Quantum free energy of scalar vibrations on a three-dimensional net with coordination 2, 3, 4 and 5 at T = 1/8

The infinite net has sites A, B, C and D in each cell (r₁,r₂,r₃). The bonds are A–B, A–D, A–D(−1,0,−1), B–C(0,−1,0), C–D, C–D(−1,0,0), C–D(0,0,−1) and their translates, where a bare letter means cell 0. Each site has one displacement u, with mass 1 on A, B, C and 2 on D. Bonds have energy ½κ(u − u′)², with κ = 1 on every bond. With ħ and Boltzmann's constant 1, bound W, the excess of the quantum over the classical free energy per mode.

Bounds are rounded outwards (lower ones down, upper ones up), and the gaps between them come from the printed numbers.

W is the mean of g = T ln(sinh y/y), y = 4√x, over the eigenvalues x = ω² of D, the matrix of force constants with each row divided by the mass of its site. As a sum of T ln(1 + x/ν²) over Matsubara frequencies ν, g(x) has derivatives of alternating sign. The absolute entries of D map the site weights (1, 1, 2, 1) to (6, 5, 12, 13/2), at most 13/2 times as much, so x ≤ 13/2.

Site A has two springs to mass 2 and one spring to mass 1, so Dᵢᵢ = 3 and (D²)ᵢᵢ = 3² + 2×1/2 + 1 = 11.
Site B has two springs to mass 1, so Dᵢᵢ = 2 and (D²)ᵢᵢ = 2² + 2×1 = 6.
Site C has three springs to mass 2 and one spring to mass 1, so Dᵢᵢ = 4 and (D²)ᵢᵢ = 4² + 3×1/2 + 1 = 37/2.
Site D has five springs to mass 1, so Dᵢᵢ = 5/2 and (D²)ᵢᵢ = (5/2)² + 5×1/2 = 35/4.

For k = 0, 1, …, the moments mₖ = ⟨xᵏ⟩ begin 1, 23/8, 177/16, 1547/32, 14385/64, 138723/128, 1371801/256, 13827963/512. The means of (13/2 − x)xᵏ begin 29/8, 61/8, 377/16, 2863/32, 24141/64, 215799/128.

A Gauss, Radau or Lobatto rule replaces the spectrum by a few weighted nodes with the same moments up to order K, fixing none, one or both ends of x's range as nodes. The others are the roots of a polynomial that is orthogonal under the weight which vanishes at those ends. The rule integrates a Hermite interpolant of g, whose remainder has one sign, so rules with a node at 0 give lower bounds and the others upper bounds.
K = 1: Lobatto gives (29/52) g(0) + (23/52) g(13/2), so W ≥ 0.397.
   Gauss gives g(23/8), so W ≤ 0.522.
K = 2: Radau gives (179/708) g(0) + (529/708) g(177/46), so W ≥ 0.475.
   Radau gives (841/1020) g(61/29) + (179/1020) g(13/2) ≈ 0.345 + 0.158, so W ≤ 0.503.
K = 3: Lobatto gives 0.1781 g(0) + 0.7236 g(377/122) + 0.09828 g(13/2) ≈ 0 + 0.3969 + 0.0882, so W ≥ 0.4851.
   Gauss, from the roots of 358x² − 2117x + 2126, gives 0.52440 g(1.2823) + 0.4756 g(4.631) ≈ 0.15245 + 0.34256, so W ≤ 0.4951.
K = 4: Radau, from the roots of 2126x² − 14259x + 19117, gives 0.0858529 g(0) + 0.520544 g(1.8522) + 0.393603 g(4.8548) ≈ 0 + 0.1989 + 0.2924, so W ≥ 0.4913.
   Radau, from the roots of 6982x² − 37033x + 32514, gives 0.4560 g(1.110) + 0.5062 g(4.194) + 0.03782 g(13/2) ≈ 0.1187 + 0.3414 + 0.0340, so W ≤ 0.4941.
K = 5: Lobatto, from the roots of 32514x² − 196625x + 226097, gives 0.0588224 g(0) + 0.475806 g(1.5442) + 0.443035 g(4.5032) + 0.0223362 g(13/2) ≈ 0 + 0.15903 + 0.31325 + 0.02005, so W ≥ 0.4923.
   Gauss, from the roots of 13130x³ − 119527x² + 304128x − 186854, gives 0.3539 g(0.9032) + 0.3687 g(3.073) + 0.2774 g(5.127) ≈ 0.0784 + 0.2015 + 0.2136, so W ≤ 0.4935.
K = 6: Radau, from the roots of 186854x³ − 1885581x² + 5566062x − 4318908, gives 0.03299 g(0) + 0.40451 g(1.2175) + 0.348853 g(3.59952) + 0.213646 g(5.27416) ≈ 0 + 0.113042 + 0.212326 + 0.167588, so W ≥ 0.49295.
   Radau, from the roots of 1383154x³ − 11378955x² + 25607212x − 14037910, gives 0.3036043 g(0.8127077) + 0.33562355 g(2.5871794) + 0.349703775 g(4.82693002) + 0.01106838 g(13/2) ≈ 0.06184133 + 0.16274203 + 0.25884913 + 0.00993760, so W ≤ 0.49338.

Gaps are relative to the last row's midpoint, W ≈ 0.493, and some odd K are skipped.
K | W ≥ | W ≤ | gap/W
6 | 0.49295 | 0.49338 | 0.087%
7 | 0.49308 | 0.49328 | 0.041%
8 | 0.493181 | 0.493256 | 0.015%
10 | 0.493219 | 0.493236 | 0.0034%
12 | 0.4932252 | 0.4932286 | 0.00069%
14 | 0.49322700 | 0.49322776 | 0.00015%
15 | 0.49322715 | 0.49322754 | 7.9×10⁻⁵%
These rules and 16 exact moments took 0.2 s. The Wigner–Kirkwood series begins 23/24 − 59/30 + 3536/405 − 2192/45 ≈ −40.99, with growing terms. Over a range of T, K = 8 gives:
T | W ≥ | W ≤
1/2 | 0.215228 | 0.215229
1/4 | 0.352801 | 0.352803
1/8 | 0.493181 | 0.493256
1/16 | 0.60517 | 0.60562
1/32 | 0.68249 | 0.68345

The derivatives of √x and ln x alternate too, so the K = 15 rules put the zero-point energy per mode at 0.80406 ≤ ⟨ω⟩/2 ≤ 0.80432. For the classical free energy T⟨ln(ω/T)⟩ they give only the upper bound 0.3110, since the lower rule has a node at ω = 0.